Proving Temple's hypothesis for ¹A₁, ³B₂ and ¹B₂ in Be₃¹⁰⁺ (isosceles triangle with apex angle 120°, R = 1.25 bohr)

Two electrons move in the continuum around fixed nuclei: Be(1) and Be(3) are each a distance R from Be(2), at an angle of 120°, where R = 1.25. In atomic units Ĥ = h₁ + h₂ + 1/r₁₂, with h = −∇²/2 − 4/r_Be(1) − 4/r_Be(2) − 4/r_Be(3). Energies omit the nuclear repulsion, 2·16/1.25 + 16/2.165 ≈ 32.990. The point group is C2v, with Be(1) at (0, 1.08, −0.21), Be(2) at (0, 0, 0.42) and Be(3) at (0, −1.08, −0.21). In each of the sectors ¹A₁ (totally symmetric), ³B₂ (transforming like y) and ¹B₂, the levels are E₀ ≤ E₁ ≤ …, with each multiplet counted once. How much repulsion must a bound on E₁ keep for Temple's inequality to bound E₀?

Bounds are rounded outwards (lower ones and ρ down, upper ones up). Gaps and widths come from the printed numbers, and the gaps are rounded up.

For a normalized ψ of K symmetrized correlated Gaussians, λ = ⟨Ĥ⟩ is an upper bound and r = (Ĥ − λ)ψ is the residual. If λ < ρ ≤ E₁, then (Ĥ − E₀)(Ĥ − ρ) ≥ 0, which gives Temple's E₀ ≥ λ − ‖r‖²/(ρ − λ). Even with half its kinetic energy, h is certified to stay above −27. So with T the electrons' kinetic energy and any s > 0, Ĥ + c ≥ (T + s)/2 for c = 54 + s/2. Dividing the product by Ĥ + c discounts the residual's short wavelengths, and gives the weighted bound E₀ ≥ λ − μ(ρ + c)/(ρ − λ) for a certified μ ≥ 2⟨r|(T + s)⁻¹|r⟩. Both norms are rounded up far enough to cover the rounding of λ.

The states of h below −4.63 are counted by the eigenvalues above 1 of its Birman–Schwinger kernel. Expanding that in 1518 Sturmians, with a bound on the rest, shows that eigenvalue number 16 is at most 0.97, so there are only 15: 7×a₁ + 4×b₂ + 3×b₁ + a₂. Gaussian orbitals |i⟩ approximate those, and 5×a₁ + 2×b₁ + 4×b₂ + a₂ more, marked °, allow for correlation. Bounds on their residuals prove h ≥ Σ eᵢ|i⟩⟨i| − 4.63(1 − P), where P projects on all 27. These are the main ones used below, with their radius about the centre of charge, their mean inverse distance from each kind of centre (which shows where they sit) and their e:

orbital | √⟨r²⟩ | ⟨1/r_Be(1)⟩ | ⟨1/r_Be(2)⟩ | e
1a₁ | 0.637 | 0.93 | 3.62 | −14.570
1b₂ | 1.14 | 2.21 | 0.84 | −13.129
2a₁ | 1.11 | 2.12 | 1.27 | −12.909
3a₁ | 0.949 | 0.94 | 1.23 | −7.927
2b₂ | 1.1 | 1.01 | 1.32 | −7.438
4a₁ | 1.3 | 0.76 | 1.31 | −6.636
3b₂ | 1.4 | 0.93 | 0.79 | −5.993
4b₂ | 1.8 | 0.84 | 0.58 | −5.438
6a₁ | 1.8 | 0.73 | 0.77 | −5.334
9a₁° | 1.3 | 1.08 | 2.43 | −3.178
7b₂° | 1.6 | 1.01 | 0.87 | −2.928
8b₂° | 1.7 | 1.82 | 0.66 | −2.051
12a₁° | 1.5 | 1.71 | 1.47 | −1.733

Without repulsion a configuration has its bare energy, the sum of its e. A state with an electron outside P is only known to lie above −14.570 − 4.63 = −19.200, a ceiling on every bound from these orbitals. Bazley's projection restores part of the repulsion: by Cauchy–Schwarz, 1/r₁₂ is at least the operator that is (Q r₁₂ Q)⁻¹ on a set Q of configurations and 0 elsewhere, so that replacement lowers every level. A bound is set either by an eigenvalue of the matrix inside Q or by something left outside. Q starts from the lowest two configurations. Each later step adds the lowest one outside if that holds the bound down, and otherwise the one that gains most at that step. The first few give a certificate: with their bare energies D on a diagonal and a rounded matrix M ≥ Q r₁₂ Q, completing squares in D + M⁻¹ − x leaves as many negative ones as there are eigenvalues below x. That is done with the exact M⁻¹ and shown rounded, without terms under 0.0005, and rounding M and x can leave it a little below the table's row for the same configurations. The conclusions use each table's last row, and not these short certificates. Each table also shows how far below λ the two bounds on E₀ fall with that ρ, rounded up.

¹A₁ has 12·13/2 (a₁⊗a₁) + 8·9/2 (b₂⊗b₂) + 5·6/2 (b₁⊗b₁) + 2·3/2 (a₂⊗a₂) = 132 configurations. With K = 256 (81 s), λ = −27.411250, ‖r‖² = 1.56, s = 10, c = 59 and μ = 1.90×10⁻⁵.

added to Q | its bare energy | ρ set by | ρ | ρ − λ | Temple gap | weighted gap
nothing |  | 1a₁ 2a₁ | −27.479 | −0.067750 | no bound | no bound
(1a₁)² | −14.570 − 14.570 = −29.140 | 1a₁ 2a₁ | −27.479 | −0.067750 | no bound | no bound
1a₁ 2a₁ | −14.570 − 12.909 = −27.479 | Q's matrix | −26.362 | 1.049250 | 1.49 | 0.000592
1a₁ 4a₁ | −14.570 − 6.636 = −21.206 | Q's matrix | −26.331 | 1.080250 | 1.45 | 0.000575
1a₁ 9a₁° | −14.570 − 3.178 = −17.748 | Q's matrix | −26.314 | 1.097250 | 1.43 | 0.000566
1a₁ 6a₁ | −14.570 − 5.334 = −19.904 | Q's matrix | −26.297 | 1.114250 | 1.41 | 0.000558
1a₁ 12a₁° | −14.570 − 1.733 = −16.303 | Q's matrix | −26.282 | 1.129250 | 1.39 | 0.000551
all 132 |  | Q's matrix | −26.160 | 1.251250 | 1.25 | 0.000499

In this order it takes two configurations to lift ρ above λ. For the first three, with x = −26.335:

rows of M | rows of M⁻¹, to four decimals | diagonal of D + M⁻¹ − x
0.677  −0.286  −0.127 | 1.6982  0.4344  0.2002 | −1.1068
−0.286  1.155  −0.080 | 0.4344  0.9808  0.1068 | −0.1632
−0.127  −0.080  1.251 | 0.2002  0.1068  0.8265 | 5.9555

The quadratic form is about 5.956(v₃ + 0.034v₁ + 0.018v₂)² − 1.114(v₁ − 0.387v₂)² + 0.0015v₂². Outside Q nothing is below (1b₂)² at −26.258, so E₁ ≥ −26.335, against the table's −26.331.

³B₂ has 12·8 (a₁⊗b₂) + 5·2 (b₁⊗a₂) = 106 configurations. With K = 256 (84 s), λ = −26.902729, ‖r‖² = 1.42, s = 10, c = 59 and μ = 7.83×10⁻⁶.

added to Q | its bare energy | ρ set by | ρ | ρ − λ | Temple gap | weighted gap
nothing |  | 1b₂ 2a₁ | −26.038 | 0.864729 | 1.65 | 0.000299
1a₁ 1b₂ | −14.570 − 13.129 = −27.699 | 1b₂ 2a₁ | −26.038 | 0.864729 | 1.65 | 0.000299
1b₂ 2a₁ | −13.129 − 12.909 = −26.038 | Q's matrix | −25.529 | 1.373729 | 1.04 | 0.000191
2a₁ 2b₂ | −12.909 − 7.438 = −20.347 | Q's matrix | −25.520 | 1.382729 | 1.03 | 0.000190
2a₁ 3b₂ | −12.909 − 5.993 = −18.902 | Q's matrix | −25.514 | 1.388729 | 1.03 | 0.000189
2a₁ 7b₂° | −12.909 − 2.928 = −15.837 | Q's matrix | −25.512 | 1.390729 | 1.03 | 0.000189
1b₂ 6a₁ | −13.129 − 5.334 = −18.463 | Q's matrix | −25.511 | 1.391729 | 1.03 | 0.000189
all 106 |  | Q's matrix | −25.504 | 1.398729 | 1.02 | 0.000188

Dropping the repulsion already gives ρ > λ. For the first three, with x = −25.52:

rows of M | rows of M⁻¹, to four decimals | diagonal of D + M⁻¹ − x
1.376  −0.262  −0.152 | 0.7572  0.1062  0.0927 | −1.4218
−0.262  2.038  −0.195 | 0.1062  0.5119  0.0792 | −0.0061
−0.152  −0.195  1.465 | 0.0927  0.0792  0.7027 | 5.8757

The quadratic form is about 5.876(v₃ + 0.016v₁ + 0.013v₂)² − 1.423(v₁ − 0.074v₂)² + 0.0006v₂². Outside Q nothing is below 1a₁ 2b₂ at −22.008, so E₁ ≥ −25.52.

¹B₂ has 12·8 (a₁⊗b₂) + 5·2 (b₁⊗a₂) = 106 configurations. With K = 256 (81 s), λ = −26.751049, ‖r‖² = 1.36, s = 10, c = 59 and μ = 9.14×10⁻⁶.

added to Q | its bare energy | ρ set by | ρ | ρ − λ | Temple gap | weighted gap
nothing |  | 1b₂ 2a₁ | −26.038 | 0.713049 | 1.91 | 0.000423
1a₁ 1b₂ | −14.570 − 13.129 = −27.699 | 1b₂ 2a₁ | −26.038 | 0.713049 | 1.91 | 0.000423
1b₂ 2a₁ | −13.129 − 12.909 = −26.038 | Q's matrix | −24.300 | 2.451049 | 0.555 | 0.000130
2a₁ 2b₂ | −12.909 − 7.438 = −20.347 | Q's matrix | −24.276 | 2.475049 | 0.550 | 0.000129
2a₁ 4b₂ | −12.909 − 5.438 = −18.347 | Q's matrix | −24.262 | 2.489049 | 0.547 | 0.000128
1b₂ 3a₁ | −13.129 − 7.927 = −21.056 | Q's matrix | −24.245 | 2.506049 | 0.543 | 0.000127
2a₁ 8b₂° | −12.909 − 2.051 = −14.960 | Q's matrix | −24.230 | 2.521049 | 0.540 | 0.000127
all 106 |  | Q's matrix | −24.011 | 2.740049 | 0.497 | 0.000117

Dropping the repulsion already gives ρ > λ. For the first three, with x = −24.28:

rows of M | rows of M⁻¹, to four decimals | diagonal of D + M⁻¹ − x
1.187  −0.246  0.069 | 0.9151  0.3470  −0.0123 | −2.5039
−0.246  0.644  −0.133 | 0.3470  1.7159  0.1480 | −0.0421
0.069  −0.133  1.380 | −0.0123  0.1480  0.7395 | 4.6725

The quadratic form is about 4.673(v₃ − 0.003v₁ + 0.032v₂)² − 2.504(v₁ − 0.139v₂)² + 0.0014v₂². Outside Q nothing is below 1a₁ 2b₂ at −22.008, so E₁ ≥ −24.28, against the table's −24.276.

Below, E₀ is enclosed by λ and the smallest gap. Separate Ritz calculations bound E₁ from above. The width of E₀'s enclosure is given relative to the ionization energy (the ion's ground energy, from a separate trial function, less this level's upper bound: −14.564 + 27.411 = 12.847 for ¹A₁, −14.564 + 26.902 = 12.338 for ³B₂, −14.564 + 26.751 = 12.187 for ¹B₂).

sector | leading configurations of E₀ → E₁ (uncertified) | E₀ | width | E₁ | E₁ − E₀
¹A₁ | (1a₁)² (75%) → 1a₁ 2a₁ (61%) | [−27.411749, −27.411250] | 0.0039% | [−26.16, −26.014] | [1.251, 1.398]
³B₂ | 1a₁ 1b₂ (99%) → 1b₂ 2a₁ (99%) | [−26.902917, −26.902729] | 0.0015% | [−25.504, −25.487] | [1.398, 1.416]
¹B₂ | 1a₁ 1b₂ (97%) → 1b₂ 2a₁ (95%) | [−26.751166, −26.751049] | 0.00096% | [−24.011, −23.761] | [2.740, 2.991]

The lowest triplet is ³B₂, as the same methods give ³A₁ ≥ −26.658, ³B₁ ≥ −21.346 and ³A₂ ≥ −20.200.